The third heavy-hole miniband of a Ge/SiGe superlattice with seven layers in 18.4 nm

At zero in-plane momentum, a heavy hole's envelope u(z) has H = −(d/dz) p (d/dz) + V, with p = (38.1/m) meV nm² for a relative mass m. These model layers repeat without end:

layer | material | d (nm) | V (meV) | m
1 | Si0.3Ge0.7 | 1 | 210 | 0.22
2 | Ge | 6 | 0 | 0.2
3 | Si0.15Ge0.85 | 1.2 | 100 | 0.21
4 | Si0.3Ge0.7 | 1.2 | 210 | 0.22
5 | Ge | 4 | 0 | 0.2
6 | Si0.3Ge0.7 | 1.5 | 210 | 0.22
7 | Ge | 3.5 | 0 | 0.2

Enclose miniband 3 for all Bloch vectors, in meV.

All bounds are rounded outwards (lower ones down, upper ones up). Widths, gaps and percentages come from the printed bounds.

A free (Neumann) cut lets u jump, so it can only lower the levels. A hard (Dirichlet) one forces u = 0, and can only raise them. Neither leaves any dependence on the Bloch vector. Cutting all seven interfaces leaves boxes with levels V + p(jπ/d)², from j = 0 if free and j = 1 if hard. Here p ≈ 173.2, 190.5, 181.4, 173.2, 190.5, 173.2, 190.5 and pπ²/d² ≈ 1709, 52.23, 1243, 1187, 117.5, 759.7, 153.5. Rounded outwards, the free levels start 0, 0, 0, 52 and the hard ones 53, 118, 154, 209.

Cutting through the middles of layers 1, 4 and 6 leaves three wells.

between layers | lowest free levels ≥ | lowest hard levels ≤
1 and 4 | 21.2, 85.2 | 31.4, 123.4
4 and 6 | 36.8, 151.9 | 68.1, 272.1
6 and 1 | 40.5, 176.1 | 86.0, 343.4

Sorted, these put miniband 3 in [40.5, 86.0] and miniband 4 above 85.2, which doesn't separate them.

Each level is certified by a count. A layer's solution with end values u and w gives ⟨H − E⟩ = a(u² + w²) − 2buw, where q = √(|E − V|/p), a = pq cot qd and b = pq/sin qd (hyperbolic if E < V). Adding these forms gives an exact Schur complement, a cyclic matrix in which neighbouring interfaces couple by −b (the last by +b if u is antiperiodic). So the levels below E number Σ ⌊qd/π⌋, over layers with E > V, plus that matrix's negative pivots (Wittrick–Williams).

By Floquet theory the bottom of miniband 3 is the third periodic level. At E = 59.9, with p and q unrounded in the later columns:

layer | E − V | q | qd | a | b
1 | −150.1 | 0.9310 | 0.931 | 220.544 | 150.482
2 | 59.9 | 0.5607 | 3.364 | 471.315 | −483.269
3 | −40.1 | 0.4701 | 0.564 | 166.900 | 143.459
4 | −150.1 | 0.9310 | 1.117 | 199.891 | 118.159
5 | 59.9 | 0.5607 | 2.243 | −85.011 | 136.520
6 | −150.1 | 0.9310 | 1.396 | 182.264 | 85.004
7 | 59.9 | 0.5607 | 1.963 | −44.136 | 115.581

From the interface before layer 1, the diagonal is 176.408, 691.859, 638.215, 366.791, 114.880, 97.253, 138.128 and the corner entry −115.581. These rounded entries have pivots 176, 563, 224, 275, 64.1, −194, 0.47, of the same signs as the exact ones, so the count is 1 + 1 = 2 and the bottom is above 59.9.

The top of miniband 3 is the third antiperiodic level. At E = 64.1:

layer | E − V | q | qd | a | b
1 | −145.9 | 0.9179 | 0.918 | 219.29 | 151.06
2 | 64.1 | 0.5801 | 3.480 | 313.55 | −332.45
3 | −35.9 | 0.4448 | 0.534 | 165.28 | 144.24
4 | −145.9 | 0.9179 | 1.101 | 198.44 | 118.80
5 | 64.1 | 0.5801 | 2.320 | −102.84 | 150.95
6 | −145.9 | 0.9179 | 1.377 | 180.59 | 85.70
7 | 64.1 | 0.5801 | 2.030 | −54.67 | 123.29

From the interface before layer 1, the diagonal is 164.62, 532.84, 478.83, 363.72, 95.60, 77.75, 125.92 and the corner entry 123.29. These rounded entries have pivots 165, 394, 198, 259, 41.1, −477, −1.9, of the same signs as the exact ones, so the count is 1 + 2 = 3 and the top is below 64.1.

Bisecting on the same count gives the levels for each choice of cut:

cut at | bottom ≥ | top ≤ | excess over the last row's width | time
every interface | 0 | 154 | 3656% | –
every barrier | 40.5 | 86.0 | 1010% | 0.5 s
middle of layer 1 only | 54.7 | 76.1 | 422% | 0.1 s on average
middle of layer 2 only | 47.8 | 94.5 | 1039% | –
middle of layer 3 only | 59.27 | 64.26 | 22% | –
middle of layer 4 only | 59.45 | 66.73 | 78% | –
middle of layer 5 only | 49.9 | 103.5 | 1207% | –
middle of layer 6 only | 51.4 | 65.7 | 249% | –
middle of layer 7 only | 56.7 | 99.2 | 937% | –
no cut | 59.92 | 64.02 | – | 0.1 s

The free cut in layer 6 loses about 8.5 at the bottom. Adding γu² just after it and subtracting γu² just before it changes nothing in the uncut crystal, but makes the bound 58.58 at γ = 190, 59.92 at γ = 390 and 58.56 at γ = 770 meV nm. These γ are chosen from the uncut crystal's edge state, as about half, once and twice its p(du/dz)/u ≈ 385 there.

With no cut, the bottom is also at most 59.93 and the top at least 64.01, so the width lies in [4.08, 4.10]. Miniband 2 ends in [47.82, 47.83], so the gap below lies in [12.09, 12.11]. Miniband 4 starts in [103.73, 103.74], so the gap above lies in [39.71, 39.73].